Laser alignment of phosgene at 30 GW/cm²

Treat phosgene (SMILES O=C(Cl)Cl) as a rigid rotor with polarizabilities 8.67, 7.05 and 4.83 Å³ along its principal axes of inertia a, b and c (B3LYP/def2-TZVPPD), in a linearly polarized, nonresonant laser. With no angular momentum about the polarization, a state is a function of the polarization's direction n = (x, y, z) in that frame. In GHz, with L = −i n×∇ on the unit sphere, rounded rotational constants, a coupling of 0.3163 per Å³·GW/cm² and an isotropic shift dropped,

H = 7.89 L_x² + 3.42 L_y² + 2.38 L_z² − 36.4x² − 21.1y².

Ignoring nuclear spin, bound the ground level E, the distance δ to the lowest level that is odd under n → −n, and the alignment ⟨x²⟩. All claims are about this model, not about experiment.

Bounds, including derived ones, are rounded outwards (lower ones down, upper ones up). Percentages come from the printed numbers.

Write X = x², Y = y² and Z = z², so that X + Y + Z = 1. Since ‖(iL_x − w·yz)ψ‖² ≥ 0, L_x² ≥ w(Z − Y) − w²YZ for any real w, and cyclically for the other axes. The choices w = (−0.567, 2.524, −1.995) give

7.89 L_x² ≥ −4.47363(Z − Y) − 2.53654821YZ,
3.42 L_y² ≥ 8.63208(X − Z) − 21.78736992ZX,
2.38 L_z² ≥ −4.7481(Y − X) − 9.4724595XY,

so H ≥ U ≈ −23.02X − 21.374Y − 13.106Z − 2.537YZ − 21.787ZX − 9.472XY. A quadratic on a triangle is lowest at a corner, or at a stationary point of an edge or of the inside. The corners give −23.020, −21.374 and −13.106, and the stationary points −24.637 at (0.728, 0, 0.272), −24.637 at (0.587, 0.413, 0) and −24.637 at (0.71, 0.051, 0.239). Hence E ≥ −24.64, where the potential alone gives −36.4.

The table shows what each square is worth, with the other w's optimized again. If the w's add to zero, U is the local energy of the exponential of a quadratic form, as in Barta's method. Slack is the distance to the best upper bound below, −23.1548611, relative to the zero-point energy 13.2.

choice | bound | slack
all three free | −24.64 | 11%
sum zero: (−0.552, 2.5, −1.948) | −24.65 | 11%
without 7.89 L_x² | −25.11 | 15%
without 3.42 L_y² | −28.88 | 43%
without 2.38 L_z² | −26.84 | 28%

Here the third free parameter gains almost nothing over Barta's form.

From above, |x|² has ⟨x²⟩ = 5/7 and energy 5.8·4/3 − 36.4·5/7 − 21.1/7, so E ≤ −21.28, too high by 14% of the zero-point energy. To converge, keep the spherical harmonics of one parity up to degree J (Ritz's upper bound), and among the rest replace the potential by −36.4. That lowers H and leaves only degree J + 2 coupled, while higher degrees lie above 2.38(J + 4)(J + 5) − 36.4.

J (even, odd) | E | odd level | δ | time
0, 1 | [−27.1, −19.1] | [−22.6, −20.2] | [−4, 7] | 8 ms
2, 3 | [−23.21, −23.00] | [−21.757, −21.729] | [1.24, 1.49] | 10 ms
4, 5 | [−23.1550, −23.1538] | [−21.752189, −21.752100] | [1.4016, 1.4029] | 20 ms
6, 7 | [−23.1548633, −23.1548611] | [−21.75218052, −21.75218041] | [1.40268, 1.40269] | 20 ms

This passes the three squares at J = 2. Without the laser δ would be 5.8, so it is now 0.24 of that. E is concave in the coefficient 36.4 of −x², with slope −⟨x²⟩. It is at least −22.9131 at 36 and −23.3982 at 36.8, and at most −23.1548 midway. So (−22.9131 + 23.1548)/0.4 ≤ ⟨x²⟩ ≤ (−23.1548 + 23.3982)/0.4, and the a axis of phosgene has 0.6042 ≤ ⟨x²⟩ ≤ 0.6085. The last Ritz state has means (0.606, 0.218, 0.176) for (X, Y, Z), uncertified.

Gaps and ratios use the printed bounds unless stated. Intermediate decimals and uncertified values are each rounded from full precision.